Temple's inequality for a sum of exponentials

(a) A particle in three dimensions has H = −∇² + V with V = −8e^(−r) + e^(−3r) (ħ²/2m = 1). E₀ is its lowest energy. Enclose E₀ from the mean and variance of H in simple states, with a proved bound on the next level.
(b) As in (a), with V = −20e^(−r) + e^(−3r).

Bounds are rounded outwards (lower ones down, upper ones up), ρ is rounded down, and energy variances are rounded up. Gaps and percentages come from the rounded numbers as printed.

(a) The ground state has no node, so work among s states. On u = rψ, with u(0) = 0, H acts as −u″ + Vu. Put z = 1 − e^(−r) ∈ (0, 1), so that z′ = 1 − z and V = −7 + 5z + 3z² − z³.

Let E₁ be the bottom of the rest of the spectrum in this sector. The Hulthén potential V₀ = −5/z has levels eₙ = −(5 + (n + 1)²)²/(2n + 2)² while (n + 1)² < 5, and a continuum from −5. Since
  z(V − V₀ − 37/8) = 5 − 93z/8 + 5z² + 3z³ − z⁴ = z(z − 3/4)²(3/2 − z) + (125/16)(z − 4/5)² + z/32 ≥ 0
min–max gives E₁ ≥ −81/16 + 37/8 = −7/16.

If E₁ ≥ ρ, then (H − E₀)(H − ρ) ≥ 0, so a state of mean energy η < ρ and variance σ² gives Temple's bounds η − σ²/(ρ − η) ≤ E₀ ≤ η. Take ρ = −7/16.

For u = φ = z e^(−r/2), (H + 37/4)u = (2/z + 5z + 3z² − z³)φ. Averaging over the normalized φ², ⟨zⁿ⁺¹⟩/⟨zⁿ⟩ = (n + 3)/(n + 4), so ⟨1/z²⟩ = 3, ⟨1/z⟩ = 3/2, ⟨z⟩ = 3/4, ⟨z²⟩ = 3/5, ⟨z³⟩ = 1/2, ⟨z⁴⟩ = 3/7, ⟨z⁵⟩ = 3/8 and ⟨z⁶⟩ = 1/3. Then
  (u, (H + 37/4)u) = ⟨2/z + 5z + 3z² − z³⟩ = 3 + 15/4 + 9/5 − 1/2 = 161/20
  ‖(H + 37/4)u‖² = ⟨4/z² + 20 + 12z + 21z² + 30z³ − z⁴ − 6z⁵ + z⁶⟩ = 12 + 20 + 9 + 63/5 + 15 − 3/7 − 9/4 + 1/3 = 27827/420
so η = −37/4 + 161/20 = −6/5 and σ² = 27827/420 − (161/20)² < 1.46. Thus E₀ ≥ −6/5 − 1.46/(−7/16 + 6/5) = −190/61 > −3.115.

For u = (1 + 5z/3)φ with φ = z e^(−r), (H + 1)u = (−1/(3z) + 20/3 − 20z + 34z²/3 + 4z³ − 5z⁴/3)φ. Averaging over the normalized φ², ⟨zⁿ⁺¹⟩/⟨zⁿ⟩ = (n + 3)/(n + 5), so ⟨1/z²⟩ = 6, ⟨1/z⟩ = 2, ⟨z⟩ = 3/5, ⟨z²⟩ = 2/5, ⟨z³⟩ = 2/7, ⟨z⁴⟩ = 3/14, ⟨z⁵⟩ = 1/6, ⟨z⁶⟩ = 2/15, ⟨z⁷⟩ = 6/55 and ⟨z⁸⟩ = 1/11. Then
  ‖u‖² = ⟨1 + 10z/3 + 25z²/9⟩ = 1 + 2 + 10/9 = 37/9
  (u, (H + 1)u) = ⟨−1/(3z) + 55/9 − 80z/9 − 22z² + 206z³/9 + 5z⁴ − 25z⁵/9⟩ = −2/3 + 55/9 − 16/3 − 44/5 + 412/63 + 15/14 − 25/54 = −208/135
  ‖(H + 1)u‖² = ⟨1/(9z²) − 40/(9z) + 520/9 − 2468z/9 + 4936z²/9 − 3590z³/9 − 484z⁴/9 + 472z⁵/3 − 196z⁶/9 − 40z⁷/3 + 25z⁸/9⟩ = 2/3 − 80/9 + 520/9 − 2468/15 + 9872/45 − 7180/63 − 242/21 + 236/9 − 392/135 − 16/11 + 25/99 = 10649/10395
so η = −1 + (−208/135)/(37/9) = −763/555 and σ² = (10649/10395)/(37/9) − (208/555)² < 0.109. Thus E₀ ≥ −763/555 − 0.109/(−7/16 + 763/555) > −1.492.

So −1.492 ≤ E₀ ≤ −1.374, a gap of 8.5% of the binding energy. Numerically (uncertified) E₀ ≈ −1.3843. On the same scale the lower bounds −3.115 and −1.492 miss it by 125% and 7.8%, and the upper bounds −1.200 and −1.374 by 13% and 0.74%. Weinstein's η − σ, which is first order in σ, gives only E₀ ≥ −1.705 for the last state.

(b) Put z = 1 − e^(−r) ∈ (0, 1), so that z′ = 1 − z and V = −19 + 17z + 3z² − z³.

The Hulthén potential V₀ = −9/z has levels eₙ = −(9 + (n + 1)²)²/(2n + 2)² while (n + 1)² < 9, and a continuum from −9. Since
  z(V − V₀ − 20/3) = 9 − 77z/3 + 17z² + 3z³ − z⁴ = (z − 2/3)²[z(5/3 − z) + 59/3] + (7/27 − 5z/27) ≥ 0
min–max gives E₁ ≥ −169/16 + 20/3 = −187/48.

Take ρ = −39/10.

For u = φ = z e^(−r), (H + 23)u = (3/z + 17z + 3z² − z³)φ. Averaging over the normalized φ², ⟨zⁿ⁺¹⟩/⟨zⁿ⟩ = (n + 3)/(n + 5), so ⟨1/z²⟩ = 6, ⟨1/z⟩ = 2, ⟨z⟩ = 3/5, ⟨z²⟩ = 2/5, ⟨z³⟩ = 2/7, ⟨z⁴⟩ = 3/14, ⟨z⁵⟩ = 1/6 and ⟨z⁶⟩ = 2/15. Then
  (u, (H + 23)u) = ⟨3/z + 17z + 3z² − z³⟩ = 6 + 51/5 + 6/5 − 2/7 = 599/35
  ‖(H + 23)u‖² = ⟨9/z² + 102 + 18z + 283z² + 102z³ − 25z⁴ − 6z⁵ + z⁶⟩ = 54 + 102 + 54/5 + 566/5 + 204/7 − 75/14 − 1 + 2/15 = 63613/210
so η = −23 + 599/35 = −206/35 and σ² = 63613/210 − (599/35)² < 10.1. Thus E₀ ≥ −206/35 − 10.1/(−39/10 + 206/35) = −53379/4865 > −10.98.

For u = (1 + 3z)φ with φ = z e^(−2r), (H + 6)u = (−1/z + 20 − 70z + 54z² + 8z³ − 3z⁴)φ. Averaging over the normalized φ², ⟨zⁿ⁺¹⟩/⟨zⁿ⟩ = (n + 3)/(n + 7), so ⟨1/z²⟩ = 15, ⟨1/z⟩ = 3, ⟨z⟩ = 3/7, ⟨z²⟩ = 3/14, ⟨z³⟩ = 5/42, ⟨z⁴⟩ = 1/14, ⟨z⁵⟩ = 1/22, ⟨z⁶⟩ = 1/33, ⟨z⁷⟩ = 3/143 and ⟨z⁸⟩ = 15/1001. Then
  ‖u‖² = ⟨1 + 6z + 9z²⟩ = 1 + 18/7 + 27/14 = 11/2
  (u, (H + 6)u) = ⟨−1/z + 17 − 10z − 156z² + 170z³ + 21z⁴ − 9z⁵⟩ = −3 + 17 − 30/7 − 234/7 + 425/21 + 3/2 − 9/22 = −551/231
  ‖(H + 6)u‖² = ⟨1/z² − 40/z + 540 − 2908z + 7044z² − 7234z³ + 1676z⁴ + 1284z⁵ − 260z⁶ − 48z⁷ + 9z⁸⟩ = 15 − 120 + 540 − 8724/7 + 10566/7 − 18085/21 + 838/7 + 642/11 − 260/33 − 144/143 + 135/1001 = 18857/3003
so η = −6 + (−551/231)/(11/2) = −16348/2541 and σ² = (18857/3003)/(11/2) − (1102/2541)² < 0.954. Thus E₀ ≥ −16348/2541 − 0.954/(−39/10 + 16348/2541) > −6.82.

So −6.82 ≤ E₀ ≤ −6.43, a gap of 6.0% of the binding energy. Numerically (uncertified) E₀ ≈ −6.467. On the same scale the lower bounds −10.98 and −6.82 miss it by 70% and 5.5%, and the upper bounds −5.88 and −6.43 by 9.1% and 0.57%. Weinstein's η − σ, which is first order in σ, gives only E₀ ≥ −7.42 for the last state.